27 + 27 unequal charges on the sphere S⁵ with the long-range repulsion −r

54 classical particles lie on the unit sphere in ℝ⁶: 27 of kind A with charge q = 1 and 27 of kind B with charge q = 3. A pair at chord distance r has the energy qq′ times −r. Enclose the lowest total energy E₀.

Bounds are rounded outwards (lower ones down, upper ones up). Unless stated otherwise, gaps come from the printed bounds.

With t = x·y = 1 − r²/2, two unit charges have f(t) = −(2 − 2t)^(1/2). The zonal polynomials of S⁵ are P₁ = t, P₂ = (6t² − 1)/5, P₃ = (8t³ − 3t)/5, P₄ = (80t⁴ − 48t² + 3)/35, … By the addition theorem, Σ_ij z_i z_j P_k(t_ij) ≥ 0 for any weights z.

First take z = q. Then any h = Σ c_k P_k ≤ f with c₁, c₂, … ≥ 0 gives E₀ ≥ [11664c₀ − 270h(1)]/2, as Σq = 108 and Σq² = 270. That is the Delsarte–Yudin problem for M = 216/5 ≈ 43.2 equal particles. If their low multipoles vanished, a particle's partners would have Σ t^j = M⟨t^j⟩ − 1, with the uniform average ⟨t^j⟩, that is −1, 6.2, −1, 1.7, −1, 0.35, … The best h of degree m touches f at the nodes t of their Gauss or Radau rule, with weights w, and proves 135 Σ w f. The table uses the unrounded t and w.
m | t (w) | f(t) | lower bound
1 | −0.024 (42.2) | −1.431 | −8152
2 | −1 (5.62), 0.126 (36.58) | −2.000, −1.322 | −8045.4
3 | −0.454 (18.62), 0.316 (23.58) | −1.705, −1.169 | −8009.43
4 | −1 (1.06), −0.349 (20.77), 0.358 (20.37) | −2.000, −1.642, −1.133 | −8006.29
5 | −0.949 (1.34), −0.338 (20.7), 0.361 (20.16) | −1.974, −1.636, −1.131 | −8006.20

A single h touches f at the same t for all pairs, whatever their charges. Instead give pairs of the kinds a and b their own h_ab = c_ab + Σ G_k[a, b] P_k ≤ f. If the matrices G_k are positive semidefinite, each multipole term T_k = ½ Σ_ij q_i q_j G_k[a_i, a_j] P_k(t_ij) is nonnegative, and E is a constant plus Σ_pairs qq′(f − h_ab) + Σ T_k. A certificate of degree 4, checked in interval arithmetic, is
h_AA = −1.381422 + 0.74819 P₁ + 0.17848 P₂ + 0.07521 P₃ + 0.02634 P₄
h_AB = −1.381611 + 0.74508 P₁ + 0.1733 P₂ + 0.06574 P₃ + 0.01912 P₄
h_BB = −1.382131 + 0.74199 P₁ + 0.16828 P₂ + 0.05805 P₃ + 0.01389 P₄
The G_k pass an exact positivity test, with determinants 5.3×10⁻⁶, 1.7×10⁻⁶, 4.4×10⁻⁵, 2.9×10⁻⁷. The constant is qq′c_ab for each pair, less ½q² Σ_k G_k[a, a] for each particle:
E₀ ≥ 351 × (−1.381422) + 2187 × (−1.381611) + 3159 × (−1.382131) − 13.5 × 1.02822 − 121.5 × 0.98221 = −8005.833693.

Semidefinite programs give the best certificates. The middle columns are the dual optimum's nearest shell with at least 0.05 partners, as t (partners), and are uncertified.
degree | A around A | A around B | B around B | lower bound | seconds
1 | 0.005 (26) | −0.014 (27) | −0.034 (26) | −8152 | 0.08
2 | 0.175 (23.21) | 0.142 (22.97) | 0.109 (22.77) | −8045.3 | 0.1
4 | 0.513 (15.43) | 0.397 (9.6) | 0.306 (14.98) | −8005.81 | 0.2
5 | 0.614 (6.96) | 0.413 (11.17) | 0.3 (14.3) | −8005.289 | 0.2
6 | 0.582 (10.4) | 0.421 (8.93) | 0.305 (14.94) | −8005.245 | 0.3
10 | 0.588 (10.67) | 0.416 (8.64) | 0.308 (14.94) | −8005.214 | 0.4
18 | 0.588 (10.67) | 0.417 (8.64) | 0.308 (14.94) | −8005.214 | 0.9

The best of 269 numerical descents has its nearest pairs in these ranges (up to four in a row).
pairs | t (partners) | energy of all such pairs
A around A | 0.76 to −0.08 (17.85), −0.17 to −0.6 (8.15) | −463.177
A around B | 0.57 to 0.26 (9.85), 0.15 to −0.61 (16.15), −0.88 to −0.99 (1) | −3091.866
B around B | 0.41 to 0.11 (14.3), −0.002 to −0.01 (0.22), −0.18 to −0.57 (10.67), −0.66 to −0.71 (0.59) | −4449.719
So −8005.214 ≤ E₀ ≤ −8004.762. Relative to the correlation energy (the 144.7 saved over random positions), the gap is 0.99% with a single h of degree 5, and with matrices 102% at degree 1, 28% at 2, 0.72% at 4, 0.36% at 5, 0.33% at 6, 0.31% at 10 and 0.31% at 18.

From unrounded values, the last gap comes from f − h on BB pairs (22%), f − h on AB pairs (20%), T₅ (12%), T₄ (11%) and other terms, each no larger (35% in all). In the degree-18 certificate, the top eigenvectors of G₁, G₂, …, times the charges, weight a B 2.98, 2.86, 2.51, 1.87, 0.81 times as much as an A, against the charge ratio 3.